The order of levels in a quartic-plus-sextic potential in two dimensions

(a) A particle in two dimensions has H = −∇² + V with V = r⁶/4 + 2r⁴ (ħ²/2m = 1). Let E(n, ℓ) be the level with n radial nodes and angular momentum ℓ ≥ 0. Place E(1, 1) among the nodeless levels E(0, ℓ).
(b) As in (a), with V = r⁶ + 2r⁴.
(c) As in (a), with V = 2r⁶ + 2r⁴.

Bounds are rounded outwards (lower ones down, upper ones up). Percentages come from the rounded numbers as printed.

(a) Sector ℓ = 1. Writing ψ = re^(iθ)f(r) makes f a radial function in 4 dimensions, with ∇²f = f″ + 3f′/r and weight r³. The harmonic potential V₀ = 9r² has levels eₙ = 3(4n + 4). Since
  V − V₀ + 25/3 = r⁶/4 + 2r⁴ − 9r² + 25/3 = (1/4)r²(r² − 2)² + 3(r² − 5/3)² ≥ 0
min–max gives E(1, 1) ≥ 24 − 25/3 = 47/3.

Take φ = e^(−3r²/2) and the orthogonal χ = (r² − 2/3)φ. Matrix elements are taken as (g, Hh) = ∫(g′h′ + Vgh). Averaging over the normalized φ², ⟨rⁿ⁺²⟩/⟨rⁿ⟩ = (n + 4)/6, so ⟨r²⟩ = 2/3, ⟨r⁴⟩ = 2/3, ⟨r⁶⟩ = 8/9, ⟨r⁸⟩ = 40/27 and ⟨r¹⁰⟩ = 80/27. Then
  (φ, Hφ) = ⟨r⁶/4 + 2r⁴ + 9r²⟩ = 2/9 + 4/3 + 6 = 68/9
  (φ, Hχ) = ⟨r⁸/4 + 11r⁶/6 + 23r⁴/3 − 12r²⟩ = 10/27 + 44/27 + 46/9 − 8 = −8/9
  (χ, Hχ) = ⟨r¹⁰/4 + 5r⁸/3 + 58r⁶/9 − 208r⁴/9 + 16r²⟩ = 20/27 + 200/81 + 464/81 − 416/27 + 32/3 = 340/81
  ‖χ‖² = ⟨r⁴ − 4r²/3 + 4/9⟩ = 2/3 − 8/9 + 4/9 = 2/9
The Ritz values solve (E − 68/9)(E − 170/9) = 32/9, so E(0, 1) ≤ 119/9 − √((17/3)² + 32/9) = 119/9 − √321/3 < 7.26 and E(1, 1) ≤ 119/9 + √((17/3)² + 32/9) = 119/9 + √321/3 < 19.20.

Sector ℓ = 2, where ψ = r²f(r) times a harmonic and the weight is r⁵. The state f = e^(−ar²/2) has ⟨rⁿ⁺²⟩/⟨rⁿ⟩ = (n + 6)/(2a), and kinetic energy 3a. So ⟨H⟩ = 3a + 15/a³ + 24/a², which has a minimum near a = 2.78, and a = 3 gives E(0, 2) ≤ 9 + 5/9 + 8/3 = 110/9 < 12.23.

Sector ℓ = 4, where ψ = r⁴f(r) times a harmonic and the weight is r⁹. Here H ≥ inf U with U = V + div W − W² and div W = W′ + 9W/r. For W = 3r,
  div W = 30 and W² = 9r²
  U = r⁶/4 + 2r⁴ − 9r² + 30
  U − 65/3 = r⁶/4 + 2r⁴ − 9r² + 25/3 = (1/4)r²(r² − 2)² + 3(r² − 5/3)² ≥ 0
so E(0, 4) ≥ 65/3 > 21.66.

So E(0, 2) < E(1, 1) < E(0, 4), with 15.66 ≤ E(1, 1) ≤ 19.20, a width of 30% of its numerical height above E(0, 1). These bounds don't place E(0, 3). Numerically (uncertified), E(1, 1) ≈ 18.886, E(0, 1) ≈ 7.195, E(0, 2) ≈ 12.000, E(0, 3) ≈ 17.381 and E(0, 4) ≈ 23.258.

(b) Sector ℓ = 1. Writing ψ = re^(iθ)f(r) makes f a radial function in 4 dimensions, with ∇²f = f″ + 3f′/r and weight r³. The harmonic potential V₀ = 9r² has levels eₙ = 3(4n + 4). Since
  V − V₀ + 25/4 = r⁶ + 2r⁴ − 9r² + 25/4 = r²(r² − 1)² + 4(r² − 5/4)² ≥ 0
min–max gives E(1, 1) ≥ 24 − 25/4 = 71/4.

Take φ = √r·e^(−2r²) and the orthogonal χ = (r² − 5/8)φ. Averaging over the normalized φ², ⟨rⁿ⁺²⟩/⟨rⁿ⟩ = (n + 5)/8, so ⟨1/r²⟩ = 8/3, ⟨r²⟩ = 5/8, ⟨r⁴⟩ = 35/64, ⟨r⁶⟩ = 315/512, ⟨r⁸⟩ = 3465/4096 and ⟨r¹⁰⟩ = 45045/32768. Then
  (φ, Hφ) = ⟨r⁶ + 2r⁴ + 16r² − 4 + 1/(4r²)⟩ = 315/512 + 35/32 + 10 − 4 + 2/3 = 12865/1536
  (φ, Hχ) = ⟨r⁸ + 11r⁶/8 + 59r⁴/4 − 22r² + 15/4 − 5/(32r²)⟩ = 3465/4096 + 3465/4096 + 2065/256 − 55/4 + 15/4 − 5/12 = −4045/6144
  (χ, Hχ) = ⟨r¹⁰ + 3r⁸/4 + 889r⁶/64 − 1255r⁴/32 + 55r²/2 − 25/8 + 25/(256r²)⟩ = 45045/32768 + 10395/16384 + 280035/32768 − 43925/2048 + 275/16 − 25/8 + 25/96 = 168605/49152
  ‖χ‖² = ⟨r⁴ − 5r²/4 + 25/64⟩ = 35/64 − 25/32 + 25/64 = 5/32
The Ritz values solve (E − 12865/1536)(E − 33721/1536) = 3272405/1179648, so E(0, 1) ≤ 23293/1536 − √((869/128)² + 3272405/1179648) < 8.18 and E(1, 1) ≤ 23293/1536 + √((869/128)² + 3272405/1179648) < 22.16.

Sector ℓ = 2, where ψ = r²f(r) times a harmonic and the weight is r⁵. The state f = e^(−ar²/2) has ⟨rⁿ⁺²⟩/⟨rⁿ⟩ = (n + 6)/(2a), and kinetic energy 3a. So ⟨H⟩ = 3a + 60/a³ + 24/a², which has a minimum near a = 3.25, and a = 3 gives E(0, 2) ≤ 9 + 20/9 + 8/3 = 125/9 < 13.89.

Sector ℓ = 4, where ψ = r⁴f(r) times a harmonic and the weight is r⁹. Here H ≥ inf U with U = V + div W − W² and div W = W′ + 9W/r. For W = 3r,
  div W = 30 and W² = 9r²
  U = r⁶ + 2r⁴ − 9r² + 30
  U − 95/4 = r⁶ + 2r⁴ − 9r² + 25/4 = r²(r² − 1)² + 4(r² − 5/4)² ≥ 0
so E(0, 4) ≥ 95/4 = 23.75.

So E(0, 2) < E(1, 1) < E(0, 4), with 17.75 ≤ E(1, 1) ≤ 22.16, a width of 32% of its numerical height above E(0, 1). These bounds don't place E(0, 3). Numerically (uncertified), E(1, 1) ≈ 21.742, E(0, 1) ≈ 8.036, E(0, 2) ≈ 13.535, E(0, 3) ≈ 19.769 and E(0, 4) ≈ 26.643.

(c) Sector ℓ = 1. Writing ψ = re^(iθ)f(r) makes f a radial function in 4 dimensions, with ∇²f = f″ + 3f′/r and weight r³. The harmonic potential V₀ = 9r² has levels eₙ = 3(4n + 4). Since
  V − V₀ + 41/8 = 2r⁶ + 2r⁴ − 9r² + 41/8 = (r² − 1)²(2r² + 4) + 2(r² − 3/4)² ≥ 0
min–max gives E(1, 1) ≥ 24 − 41/8 = 151/8.

Take φ = e^(−2r²) and the orthogonal χ = (r² − 1/2)φ. Averaging over the normalized φ², ⟨rⁿ⁺²⟩/⟨rⁿ⟩ = (n + 4)/8, so ⟨r²⟩ = 1/2, ⟨r⁴⟩ = 3/8, ⟨r⁶⟩ = 3/8, ⟨r⁸⟩ = 15/32 and ⟨r¹⁰⟩ = 45/64. Then
  (φ, Hφ) = ⟨2r⁶ + 2r⁴ + 16r²⟩ = 3/4 + 3/4 + 8 = 19/2
  (φ, Hχ) = ⟨2r⁸ + r⁶ + 15r⁴ − 16r²⟩ = 15/16 + 3/8 + 45/8 − 8 = −17/16
  (χ, Hχ) = ⟨2r¹⁰ + 29r⁶/2 − 63r⁴/2 + 16r²⟩ = 45/32 + 87/16 − 189/16 + 8 = 97/32
  ‖χ‖² = ⟨r⁴ − r² + 1/4⟩ = 3/8 − 1/2 + 1/4 = 1/8
The Ritz values solve (E − 19/2)(E − 97/4) = 289/32, so E(0, 1) ≤ 135/8 − √((59/8)² + 289/32) = 135/8 − 3√451/8 < 8.92 and E(1, 1) ≤ 135/8 + √((59/8)² + 289/32) = 135/8 + 3√451/8 < 24.84.

Sector ℓ = 2, where ψ = r²f(r) times a harmonic and the weight is r⁵. The state f = e^(−ar²/2) has ⟨rⁿ⁺²⟩/⟨rⁿ⟩ = (n + 6)/(2a), and kinetic energy 3a. So ⟨H⟩ = 3a + 120/a³ + 24/a², which has a minimum near a = 3.66, and a = 4 gives E(0, 2) ≤ 12 + 15/8 + 3/2 = 123/8 < 15.38.

Sector ℓ = 4, where ψ = r⁴f(r) times a harmonic and the weight is r⁹. Here H ≥ inf U with U = V + div W − W² and div W = W′ + 9W/r. For W = 4r,
  div W = 40 and W² = 16r²
  U = 2r⁶ + 2r⁴ − 16r² + 40
  U − 161/6 = 2r⁶ + 2r⁴ − 16r² + 79/6 = (r² − 4/3)²(2r² + 22/3) + 7/54 ≥ 0
so E(0, 4) ≥ 161/6 > 26.83.

So E(0, 2) < E(1, 1) < E(0, 4), with 18.87 ≤ E(1, 1) ≤ 24.84, a width of 39% of its numerical height above E(0, 1). These bounds don't place E(0, 3). Numerically (uncertified), E(1, 1) ≈ 24.212, E(0, 1) ≈ 8.809, E(0, 2) ≈ 14.916, E(0, 3) ≈ 21.878 and E(0, 4) ≈ 29.592.